Casimir inequalities for a spin-(3/2, ½, ½, ½) Heisenberg strip with four sites and one square per cell

Each cell n ∈ ℤ has spins aₙ, bₙ, cₙ and dₙ of lengths 3/2, ½, ½ and ½ (ħ = 1), and

H = Σₙ [2 (aₙ·bₙ + aₙ·cₙ + aₙ·aₙ₊₁) + bₙ·dₙ + cₙ·dₙ].

Bound the ground-state energy per cell, e, in exact rationals by adding angular momenta.

Bounds and percentage ranges are rounded outwards (lower ends down, upper ends up). The gap and percentages come from the printed bounds.

Averaged over n, let x = ⟨aₙ·bₙ + aₙ·cₙ⟩/2, y = ⟨aₙ·aₙ₊₁⟩ and z = ⟨bₙ·dₙ + cₙ·dₙ⟩/2, so that e = 4x + 2y + 2z. A block here is two groups of spins, with one coupling inside each and one between them. The pairs in a group of total length A add up to [A(A + 1) − Σs(s + 1)]/2, and groups of lengths A ≥ B have a scalar product in [−B(A + 1), AB]. A block's lowest level, averaged over its images under the lattice's symmetries, is a linear inequality on the means, and a linear program combines these.

Single bonds give x ≥ −5/4, y ≥ −15/4 and z ≥ −3/4, so e ≥ −5 − 15/2 − 3/2 = −14.

Blocks of three spins:
- b₁·(a₁ + d₁) ≥ −½×(2 + 1), so x + z ≥ −3/2 (the last optimum had −2).
- a₂·(a₁ + a₃) ≥ −3/2×(3 + 1), so y ≥ −3 (was −15/4).
Then e = 2x + 2(x + z) + 2y ≥ −5/2 − 3 − 6 = −23/2 = −11.5. An optimal point is x = −5/4, y = −3, z = −1/4.

Blocks of four spins:
- a₂·(a₁ + b₂ + a₃) ≥ −3/2×(7/2 + 1), so x + 2y ≥ −27/4 (was −29/4).
Then e = x + (x + 2y) + 2(x + z) ≥ −5/4 − 27/4 − 3 = −11. An optimal point is x = −5/4, y = −11/4, z = −1/4.

Blocks of five spins:
- a₂·(a₁ + b₂ + c₂ + a₃) ≥ −3/2×(4 + 1), so x + y ≥ −15/4 (was −4).
Then e = 2(x + y) + 2(x + z) ≥ −15/2 − 3 = −21/2 = −10.5. An optimal point is x = −1, y = −11/4, z = −1/2. Such blocks of six gain nothing in x, y and z alone.

All two-group blocks of up to six among nine consecutive spins (ordered a₁, b₁, c₁, d₁, a₂, …), with 18 unknowns, stay at −21/2.

From above, take products of blocks in which two groups at full length are coupled to their least total spin. The projection theorem gives the moments, and a bond between blocks has their product. Periods of 1 and 2 cells were searched.
- Single spins, repeated every two cells: point a₁, d₁, b₂, c₂ up and b₁, c₁, a₂, d₂ down. Then x = −3/4, y = −9/4 and z = −1/4, so e ≤ −8.
- Pairs: nothing lower was found.
- Up to five spins: nothing lower was found.

Numerically, locally translation-invariant density matrices on 9 spins certify e ≥ −10.102 (2 s for the best cluster tried), and a matrix-product state of bond dimension 32 certifies e ≤ −9.709 (2 s). The gap between the rational bounds −21/2 and −8 is 2.50, about 26% of |e| ≈ 9.709. By the numerical bounds, the rational lower bound's own error is 15 to 32% of that gap.

The matrix-product state has x = −0.979, y = −2.514 and z = −0.382 (uncertified). Its excess over −21/2, which includes its own error, is the sum of each inequality's slack times its multiplier:

inequality | slack | multiplier | product
x + y ≥ −15/4 | 0.257 | 2 | 0.514
x + z ≥ −3/2 | 0.139 | 2 | 0.278

These products, from the rounded means, add up to 0.792.

With coupling J on the z bonds, e = 4x + 2y + 2Jz. Other blocks then matter too:
- d₁·(b₁ + c₁) ≥ −½×(1 + 1), so z ≥ −1/2.

J | optimal x, y, z | e ≥
0 to 1 | −5/4, −5/2, −1/4 | −10 − (1/2)J
1 to 8 | −1, −11/4, −1/2 | −19/2 − J